A donor with three different masses

The masses along x, y and z are 1, 5/3 and 10. In effective atomic units H = ½p_x² + 0.3p_y² + 0.05p_z² − 1/r. Enclose E, the second level with even parity under x → −x, odd parity under y → −y and odd parity under z → −z, in the 3D continuum.

Bounds are rounded outwards (lower ones down, upper ones up). Gaps and percentages come from the printed numbers.

Lowering every inverse mass to 0.1 leaves a Coulomb level with n = 4, so E ≥ −1/(2·0.1·4²) ≥ −0.31250.

To prove E ≥ ε, show that H − ε has at most one negative eigenvalue. For a share t of the kinetic energy, write H − ε = [t(p² + λ²)/2 − 1/r] + W. The bracket is diagonal in the Sturmians, which are Coulomb functions with the common exponent λ and ⟨1/r⟩ = 1. Its entries are tλn − 1, with n = radial nodes + ℓ + 1, so only the first few are negative. W is a sum of squares ‖Xψ‖². Projecting each Xψ on a few Sturmians can only lower it, and leaves a finite matrix (Bazley–Fox).

Take t = 0.1, λ = 1.7 and ε = −0.14451, so that W = 0.45p_x² + 0.25p_y² + 0.00001. Drop the last term, which is positive. Let c₁ to c₈ be ψ's coefficients on (nℓ, abs(m)) = (3d, 1), (4d, 1), (5d, 1), (5g, 3), (5g, 1), (6d, 1), (6g, 3), (6g, 1). The bracket is nonnegative on all others, and on these it gives
  −0.49c₁² − 0.32c₂² − 0.15c₃² − 0.15c₄² − 0.15c₅² + 0.02c₆² + 0.02c₇² + 0.02c₈².
Projected on n ≤ 5, the term in p_x² adds
  0.3188(c₁ + (2√6/15)c₂ − (√21/21)c₃ − √2 c₄ + (√14/7)c₅ − (√14/35)c₆ − (√5/5)c₇ + (√35/35)c₈)²
  + 0.3060(c₂ − (√21/14)c₆ − (√30/4)c₇ + (√210/28)c₈)².
The term in p_y² adds
  0.5383(c₁ + (17√6/114)c₂ − 0.1149c₃ + (25√2/76)c₄ + 0.5275c₅ − (2√14/133)c₆ + (5√5/76)c₇ + 0.1668c₈)²
  + 0.5704(c₂ + (9√14/119)c₃ − (√3/102)c₄ − (√21/238)c₅ − (4√21/119)c₆ + (5√30/68)c₇ + 0.4567c₈)²
  + 0.3857(c₃ − (√42/108)c₄ − (√6/36)c₅ + (√6/4)c₆ − (√105/54)c₇ − (√15/18)c₈)²
  + 0.2361(c₄ + (√10/10)c₇)²
  + 0.2361(c₅ + (√10/10)c₈)²
  + 0.2125(c₆)²
  + 0.2125(c₇)²
  + 0.2125(c₈)².
The sum has the diagonal 0.367, 0.662, 0.304, 0.842, 0.329, 0.429, 1.01, 0.499. Eliminating c₈ down to c₁ gives the pivots 0.499, 0.989, 0.380, 0.283, 0.712, 0.155, −0.016, 0.808. With only one negative pivot, E ≥ −0.14451.

Now every square is projected on n ≤ N + 1 and ℓ ≤ max ℓ + 1. The upper bound is Rayleigh–Ritz's on n ≤ N, with its own λ, and both are checked in interval arithmetic.
N | max ℓ | functions | λ | t | lower | upper | gap/binding | seconds, given λ
4 | 3 | 2 | 1.7 | 0.098 | −0.144 | −0.070 | 0.76 | 0.07
5 | 4 | 5 | 1.6 | 0.097 | −0.125 | −0.076 | 0.51 | 0.07
7 | 6 | 14 | 1.6 | 0.083 | −0.108 | −0.0900 | 0.19 | 0.07
9 | 8 | 30 | 1.6 | 0.077 | −0.0998 | −0.0949 | 0.051 | 0.08
12 | 11 | 70 | 1.6 | 0.075 | −0.09723 | −0.09648 | 0.0077 | 0.1
16 | 12 | 154 | 1.6 | 0.075 | −0.096897 | −0.096760 | 0.0014 | 0.2
22 | 14 | 336 | 1.6 | 0.075 | −0.096850 | −0.096822 | 2.9e-4 | 0.4
30 | 17 | 672 | 1.2 | 0.099 | −0.0968402 | −0.0968346 | 5.8e-5 | 2
The binding energy obeys 0.0968346 ≤ −E ≤ 0.0968402, and relative gaps use its lower end. The earlier lower bounds fall short of the best upper one by 223% (heaviest mass) and 49% (the worked projection).

At N = 16 and ε = −0.096897, W = 0.4625p_x² + 0.2625p_y² + 0.0125p_z² + 0.000897. Without the term in p_x², the bound is −0.139; without p_y², the bound is −0.23; without p_z², the bound is −0.107.

Keeping only the lowest angular momenta, at N = 16 and the same λ, with t searched afresh:
max ℓ | its weight in ψ at N = 30 (uncertified) | lower | upper
2 | 0.7313 | −0.128 | −0.070
4 | 0.1853 | −0.113 | −0.086
6 | 0.0608 | −0.1020 | −0.0932
8 | 0.0173 | −0.0981 | −0.0957
10 | 0.0042 | −0.09711 | −0.09654

The best Ritz function's moments (uncertified) are ⟨1/r⟩ ≈ 0.194, ⟨x²⟩ ≈ 10.4, ⟨y²⟩ ≈ 23.3, ⟨z²⟩ ≈ 14.8, ⟨p_x²⟩ ≈ 0.0362, ⟨p_y²⟩ ≈ 0.150 and ⟨p_z²⟩ ≈ 0.672.

Other levels, bounded the same way:
sector | level | lower | upper | level − E ≥ | ≤
even in x, even in y, even in z | 1 | −1.12129 | −1.12107 | −1.02446 | −1.02422
even in x, even in y, odd in z | 1 | −0.456669 | −0.456637 | −0.359835 | −0.359796
even in x, odd in y, even in z | 1 | −0.243250 | −0.243234 | −0.146416 | −0.146393
even in x, odd in y, odd in z | 1 | −0.155632 | −0.155627 | −0.058798 | −0.058786

Varying the mass along z:
mass along z | binding at least | at most
3 | 0.061480 | 0.061481
7 | 0.085249 | 0.085253
10 | 0.096834 | 0.096841
14 | 0.10839 | 0.10854